Testing the pair occupations of five fermion modes

Let pᵢ = ⟨nᵢ⟩ and pᵢⱼ = ⟨nᵢnⱼ⟩, in percent. Does any state, with any mixture of particle numbers, have these values?
  (a) p₁ = 45, p₂ = 30, p₃ = 90, p₄ = 60, p₅ = 65, p₁₂ = 5, p₁₃ = 40, p₁₄ = 35, p₁₅ = 10, p₂₃ = 25, p₂₄ = 25, p₂₅ = 25, p₃₄ = 55, p₃₅ = 55, p₄₅ = 30
  (b) p₁ = 60, p₂ = 65, p₃ = 50, p₄ = 35, p₅ = 30, p₁₂ = 35, p₁₃ = 35, p₁₄ = 20, p₁₅ = 15, p₂₃ = 50, p₂₄ = 30, p₂₅ = 30, p₃₄ = 30, p₃₅ = 30, p₄₅ = 30
  (c) p₁ = 45, p₂ = 50, p₃ = 45, p₄ = 30, p₅ = 35, p₁₂ = 45, p₁₃ = 30, p₁₄ = 15, p₁₅ = 15, p₂₃ = 30, p₂₄ = 15, p₂₅ = 15, p₃₄ = 15, p₃₅ = 15, p₄₅ = 0
  (d) p₁ = 30, p₂ = 40, p₃ = 25, p₄ = 45, p₅ = 25, p₁₂ = 10, p₁₃ = 0, p₁₄ = 10, p₁₅ = 5, p₂₃ = 0, p₂₄ = 15, p₂₅ = 10, p₃₄ = 0, p₃₅ = 0, p₄₅ = 5

(a) A two-body density matrix must obey the N-representability conditions D, G and Q. Their diagonal parts say that a pair's four outcomes have nonnegative probabilities, pᵢⱼ, pᵢ − pᵢⱼ, pⱼ − pᵢⱼ and 100 − pᵢ − pⱼ + pᵢⱼ:
modes | both | first only | second only | neither
1 2 | 5 | 40 | 25 | 30
1 3 | 40 | 5 | 50 | 5
1 4 | 35 | 10 | 25 | 30
1 5 | 10 | 35 | 55 | 0
2 3 | 25 | 5 | 65 | 5
2 4 | 25 | 5 | 35 | 35
2 5 | 25 | 5 | 40 | 30
3 4 | 55 | 35 | 5 | 5
3 5 | 55 | 35 | 10 | 0
4 5 | 30 | 30 | 35 | 5
For three modes, the unknown ⟨nᵢnⱼnₖ⟩ cancels between opposite outcomes. All three agree with probability 100 − pᵢ − pⱼ − pₖ + pᵢⱼ + pᵢₖ + pⱼₖ (the T1 condition), and i alone differs with pᵢ − pᵢⱼ − pᵢₖ + pⱼₖ (T2):
modes | agree | each alone differs
1 2 3 | 5 | 25, 40, 30
1 2 4 | 30 | 30, 35, 5
1 2 5 | 0 | 55, 10, 35
1 3 4 | 35 | 25, 30, 10
1 3 5 | 5 | 50, 5, 40
1 4 5 | 5 | 30, 5, 60
2 3 4 | 25 | 35, 35, 5
2 3 5 | 20 | 35, 35, 10
2 4 5 | 25 | 10, 30, 35
3 4 5 | 25 | 10, 30, 35

All pass, and a mixture of occupations has these values: 30% 00101, 5% 01011, 20% 01111, 5% 10001, 30% 10110, 5% 10111, 5% 11100.

(b) For pairs:
modes | both | first only | second only | neither
1 2 | 35 | 25 | 30 | 10
1 3 | 35 | 25 | 15 | 25
1 4 | 20 | 40 | 15 | 25
1 5 | 15 | 45 | 15 | 25
2 3 | 50 | 15 | 0 | 35
2 4 | 30 | 35 | 5 | 30
2 5 | 30 | 35 | 0 | 35
3 4 | 30 | 20 | 5 | 45
3 5 | 30 | 20 | 0 | 50
4 5 | 30 | 5 | 0 | 65
For triples:
modes | agree | each alone differs
1 2 3 | 45 | 40, 15, 0
1 2 4 | 25 | 35, 20, 20
1 2 5 | 25 | 40, 15, 20
1 3 4 | 40 | 35, 5, 20
1 3 5 | 40 | 40, 0, 20
1 4 5 | 40 | 55, 0, 5
2 3 4 | 60 | 15, 0, 25
2 3 5 | 65 | 15, 0, 20
2 4 5 | 60 | 35, 5, 0
3 4 5 | 75 | 20, 5, 0

All pass, and a mixture of occupations has these values: 10% 00000, 15% 01000, 15% 01111, 20% 10000, 5% 10010, 20% 11100, 15% 11111.

(c) For pairs:
modes | both | first only | second only | neither
1 2 | 45 | 0 | 5 | 50
1 3 | 30 | 15 | 15 | 40
1 4 | 15 | 30 | 15 | 40
1 5 | 15 | 30 | 20 | 35
2 3 | 30 | 20 | 15 | 35
2 4 | 15 | 35 | 15 | 35
2 5 | 15 | 35 | 20 | 30
3 4 | 15 | 30 | 15 | 40
3 5 | 15 | 30 | 20 | 35
4 5 | 0 | 30 | 35 | 35
For triples:
modes | agree | each alone differs
1 2 3 | 65 | 0, 5, 30
1 2 4 | 50 | 0, 5, 45
1 2 5 | 45 | 0, 5, 50
1 3 4 | 40 | 15, 15, 30
1 3 5 | 35 | 15, 15, 35
1 4 5 | 20 | 15, 30, 35
2 3 4 | 35 | 20, 15, 30
2 3 5 | 30 | 20, 15, 35
2 4 5 | 15 | 20, 30, 35
3 4 5 | 20 | 15, 30, 35

All pass, and a mixture of occupations has these values: 20% 00001, 15% 00010, 15% 00100, 5% 01000, 15% 11000, 15% 11101, 15% 11110.

(d) For pairs:
modes | both | first only | second only | neither
1 2 | 10 | 20 | 30 | 40
1 3 | 0 | 30 | 25 | 45
1 4 | 10 | 20 | 35 | 35
1 5 | 5 | 25 | 20 | 50
2 3 | 0 | 40 | 25 | 35
2 4 | 15 | 25 | 30 | 30
2 5 | 10 | 30 | 15 | 45
3 4 | 0 | 25 | 45 | 30
3 5 | 0 | 25 | 25 | 50
4 5 | 5 | 40 | 20 | 35
For triples:
modes | agree | each alone differs
1 2 3 | 15 | 20, 30, 35
1 2 4 | 20 | 25, 25, 30
1 2 5 | 30 | 25, 25, 20
1 3 4 | 10 | 20, 35, 35
1 3 5 | 25 | 25, 30, 20
1 4 5 | 20 | 20, 35, 25
2 3 4 | 5 | 25, 40, 30
2 3 5 | 20 | 30, 35, 15
2 4 5 | 20 | 20, 35, 25
3 4 5 | 10 | 30, 40, 20

All pass. But X = n₁ + n₂ + 2n₃ + n₄ + n₅ − 1 is a whole number, so X(X − 1)/2 ≥ 0. As n² = n, its mean in percent would be
  100 − p₁ − p₂ − p₃ − p₄ − p₅ + p₁₂ + 2p₁₃ + p₁₄ + p₁₅ + 2p₂₃ + p₂₄ + p₂₅ + 2p₃₄ + 2p₃₅ + p₄₅ = 100 − 30 − 40 − 25 − 45 − 25 + 10 + 10 + 5 + 15 + 10 + 5 = −10,
so no state has these values.